Where the heavier nuclei go in HeH₄⁵⁺ as a piece of the body-centred cubic lattice

Sites 1–5 are fixed at (0,2,1), (1,1,0), (1,1,2), (2,0,1) and (2,2,3), in units of 1.6/√3. Arrangement I has He on 1; II has He on 2; III has He on 3; IV has He on 5. The other sites hold protons. An electron in ℝ³ has H = −½Δ − Σ Zᵢ/rᵢ in atomic units, Zᵢ being the 5 charges and rᵢ its distances to them. How do I, II, III and IV rank by the ground energy E, and by E + U with the nuclear repulsion U?

Bounds are rounded outwards (lower ones down, upper ones up). Differences and the percentage come from the printed bounds.

First, each one's point group, its repulsion, and the upper bound from an atomic orbital exp(−Zᵢrᵢ) on the best site:
I (C₁): U = 7/1.6 + 1/√(10.24/3) + 5/√(20.48/3) + 1/√(28.16/3) is in [7.15632, 7.15633]. Site 1 feels the potential 2/1.6 + 2/2.61 ≈ 2.02, and gives E ≤ −4.00.
II (Cs): U = 7/1.6 + 2/√(10.24/3) + 3/√(20.48/3) + 2/√(28.16/3) is in [7.25852, 7.25853]. Site 2 feels the potential 2/1.6 + 1/1.85 + 1/3.06 ≈ 2.12, and gives E ≤ −4.10.
III (Cs): U = 8/1.6 + 2/√(10.24/3) + 3/√(20.48/3) + 1/√(28.16/3) is in [7.55712, 7.55713]. Site 3 feels the potential 3/1.6 + 1/1.85 ≈ 2.42, and gives E ≤ −4.40.
IV (Cs): U = 6/1.6 + 1/√(10.24/3) + 5/√(20.48/3) + 2/√(28.16/3) is in [6.85772, 6.85773]. Site 5 feels the potential 1/1.6 + 2/2.61 + 1/3.06 ≈ 1.72, and gives E ≤ −3.71.

By Lieb's monotonicity theorem, E can't fall if none of the 10 distances shrinks. No matching of equal nuclei does that for any two of I, II, III and IV.

Write E = −k²/2. Relative to −½Δ + k²/2, each k/rᵢ has the eigenvalue 1/n on the nth shell of Sturmians (hydrogen orbitals with exponent k) about its site. Raising these to 1/(N+1) past shell N can only strengthen the attraction, and dropping them only weaken it, so finite matrices enclose E (Birman–Schwinger). The table has these enclosures, and how many of the 6 pairs they order.
N | I | II | III | IV | by E | by E+U | time
2 | [−5.60, −2.83] | [−5.60, −2.90] | [−5.62, −3.01] | [−5.58, −2.58] | 0 | 0 | 0.1 s
4 | [−4.40, −3.81] | [−4.47, −3.88] | [−4.62, −4.20] | [−4.20, −3.55] | 0 | 0 | 0.2 s
6 | [−4.23, −4.03] | [−4.31, −4.11] | [−4.52, −4.38] | [−3.96, −3.74] | 5 | 0 | 0.3 s
9 | [−4.171, −4.107] | [−4.252, −4.187] | [−4.479, −4.432] | [−3.891, −3.814] | 6 | 3 | 2.8 s

N = 9 leaves open I/II, I/IV, II/IV in E + U. The ground state is invariant under its point group, and the same shells give a floor ρ under the second invariant level. So an invariant Gaussian trial function with variance σ² has Temple's E ≥ ⟨H⟩ − σ²/(ρ − ⟨H⟩).
I: 565 functions (18 s) give E ≤ ⟨H⟩ ≤ −4.145604 and σ² ≤ 0.000123; with ρ = −3.23, E(I) ≥ −4.145604 − 0.000123/0.915604 ≥ −4.14574.
II: 359 functions (13 s) give E ≤ ⟨H⟩ ≤ −4.227189 and σ² ≤ 0.000137; with ρ = −3.21, E(II) ≥ −4.227189 − 0.000137/1.017189 ≥ −4.22733.
IV: 359 functions (15 s) give E ≤ ⟨H⟩ ≤ −3.858994 and σ² ≤ 9.58×10⁻⁵; with ρ = −3.31, E(IV) ≥ −3.858994 − 9.58×10⁻⁵/0.548994 ≥ −3.85917.

With the best bounds above, the differences in E are II − III in [0.204, 0.252], I − II in [0.08144, 0.08173] and IV − I in [0.28643, 0.28675]. So III < II < I < IV. The widest enclosure is 8.2% of the least difference between III and IV, 0.57283. The differences in E + U are I − IV in [0.01184, 0.01218], II − I in [0.02046, 0.02077] and III − II in [0.046, 0.094]. So IV < I < II < III.